Where the heavier nuclei go in HeH₄⁵⁺ as a piece of the body-centred cubic lattice

Sites 1–5 are fixed at (0,0,2), (1,1,1), (2,0,0), (3,1,1) and (4,2,2), in units of 1.1/√3. Arrangement I has He on 1; II has He on 2; III has He on 3; IV has He on 4; V has He on 5. The other sites hold protons. An electron in ℝ³ has H = −½Δ − Σ Zᵢ/rᵢ in atomic units, Zᵢ being the 5 charges and rᵢ its distances to them. How do I, II, III, IV and V rank by the ground energy E, and by E + U with the nuclear repulsion U?

Bounds are rounded outwards (lower ones down, upper ones up). Differences and the percentage come from the printed bounds.

First, each one's point group, its repulsion, and the upper bound from an atomic orbital exp(−Zᵢrᵢ) on the best site:
I (C₁): U = 5/1.1 + 1/√(4.84/3) + 2/√(9.68/3) + 3/√(13.31/3) + 1/2.2 + 2/√(24.2/3) is in [9.029150, 9.029151]. Site 1 feels the potential 1/1.1 + 1/1.80 + 1/2.11 + 1/2.84 ≈ 2.29, and gives E ≤ −4.25.
II (C₁): U = 6/1.1 + 2/√(4.84/3) + 1/√(9.68/3) + 3/√(13.31/3) + 1/2.2 + 1/√(24.2/3) is in [9.816745, 9.816746]. Site 2 feels the potential 2/1.1 + 1/1.27 + 1/2.11 ≈ 3.08, and gives E ≤ −4.99.
III (C₁): U = 6/1.1 + 1/√(4.84/3) + 2/√(9.68/3) + 2/√(13.31/3) + 2/2.2 + 1/√(24.2/3) is in [9.565940, 9.565941]. Site 3 feels the potential 2/1.1 + 1/1.80 + 1/2.2 ≈ 2.83, and gives E ≤ −4.75.
IV (C₁): U = 6/1.1 + 2/√(4.84/3) + 1/√(9.68/3) + 3/√(13.31/3) + 1/2.2 + 1/√(24.2/3) is in [9.816745, 9.816746]. Site 4 feels the potential 2/1.1 + 1/1.27 + 1/2.11 ≈ 3.08, and gives E ≤ −4.99.
V (C₁): U = 5/1.1 + 1/√(4.84/3) + 1/√(9.68/3) + 3/√(13.31/3) + 2/2.2 + 2/√(24.2/3) is in [8.926994, 8.926995]. Site 5 feels the potential 1/1.1 + 1/2.11 + 1/2.2 + 1/2.84 ≈ 2.19, and gives E ≤ −4.15.

By Lieb's monotonicity theorem, E can't fall if none of the 10 distances shrinks. No matching of equal nuclei does that for any two of I, II, III, IV and V.

Write E = −k²/2. Relative to −½Δ + k²/2, each k/rᵢ has the eigenvalue 1/n on the nth shell of Sturmians (hydrogen orbitals with exponent k) about its site. Raising these to 1/(N+1) past shell N can only strengthen the attraction, and dropping them only weaken it, so finite matrices enclose E (Birman–Schwinger). The table has these enclosures, and how many of the 10 pairs they order.
N | I | II | III | IV | V | by E | by E+U | time
2 | [−5.73, −3.37] | [−5.93, −3.84] | [−5.89, −3.75] | [−5.92, −3.80] | [−5.72, −3.25] | 0 | 0 | 0.2 s
4 | [−4.77, −4.33] | [−5.27, −4.90] | [−5.15, −4.76] | [−5.25, −4.89] | [−4.68, −4.24] | 5 | 0 | 0.4 s
6 | [−4.65, −4.52] | [−5.20, −5.09] | [−5.07, −4.96] | [−5.18, −5.07] | [−4.56, −4.42] | 7 | 6 | 1.4 s
9 | [−4.618, −4.576] | [−5.169, −5.135] | [−5.042, −5.006] | [−5.151, −5.116] | [−4.518, −4.475] | 9 | 8 | 11 s

N = 9 leaves open II/IV in E, and I/V, II/IV in E + U. The ground state is invariant under its point group, and the same shells give a floor ρ under the second invariant level. So an invariant Gaussian trial function with variance σ² has Temple's E ≥ ⟨H⟩ − σ²/(ρ − ⟨H⟩).
I: 565 functions (25 s) give E ≤ ⟨H⟩ ≤ −4.601306 and σ² ≤ 0.000120; with ρ = −3.75, E(I) ≥ −4.601306 − 0.000120/0.851306 ≥ −4.60145.
II: 565 functions (27 s) give E ≤ ⟨H⟩ ≤ −5.1558820 and σ² ≤ 0.000143; with ρ = −3.58, E(II) ≥ −5.1558820 − 0.000143/1.575882 ≥ −5.155973.
IV: 565 functions (26 s) give E ≤ ⟨H⟩ ≤ −5.137556 and σ² ≤ 0.000163; with ρ = −3.65, E(IV) ≥ −5.137556 − 0.000163/1.487556 ≥ −5.13767.
V: 565 functions (26 s) give E ≤ ⟨H⟩ ≤ −4.500648 and σ² ≤ 0.000119; with ρ = −3.79, E(V) ≥ −4.500648 − 0.000119/0.710648 ≥ −4.50082.

With the best bounds above, the differences in E are IV − II in [0.01821, 0.01842], III − IV in [0.095, 0.132], I − III in [0.404, 0.441] and V − I in [0.10048, 0.10081]. So II < IV < III < I < V. The widest enclosure is 5.5% of the least difference between II and V, 0.655062. The differences in E + U are I − V in [0.00135, 0.00168], III − I in [0.096, 0.133], II − III in [0.100, 0.137] and IV − II in [0.01821, 0.01842]. So V < I < III < II < IV.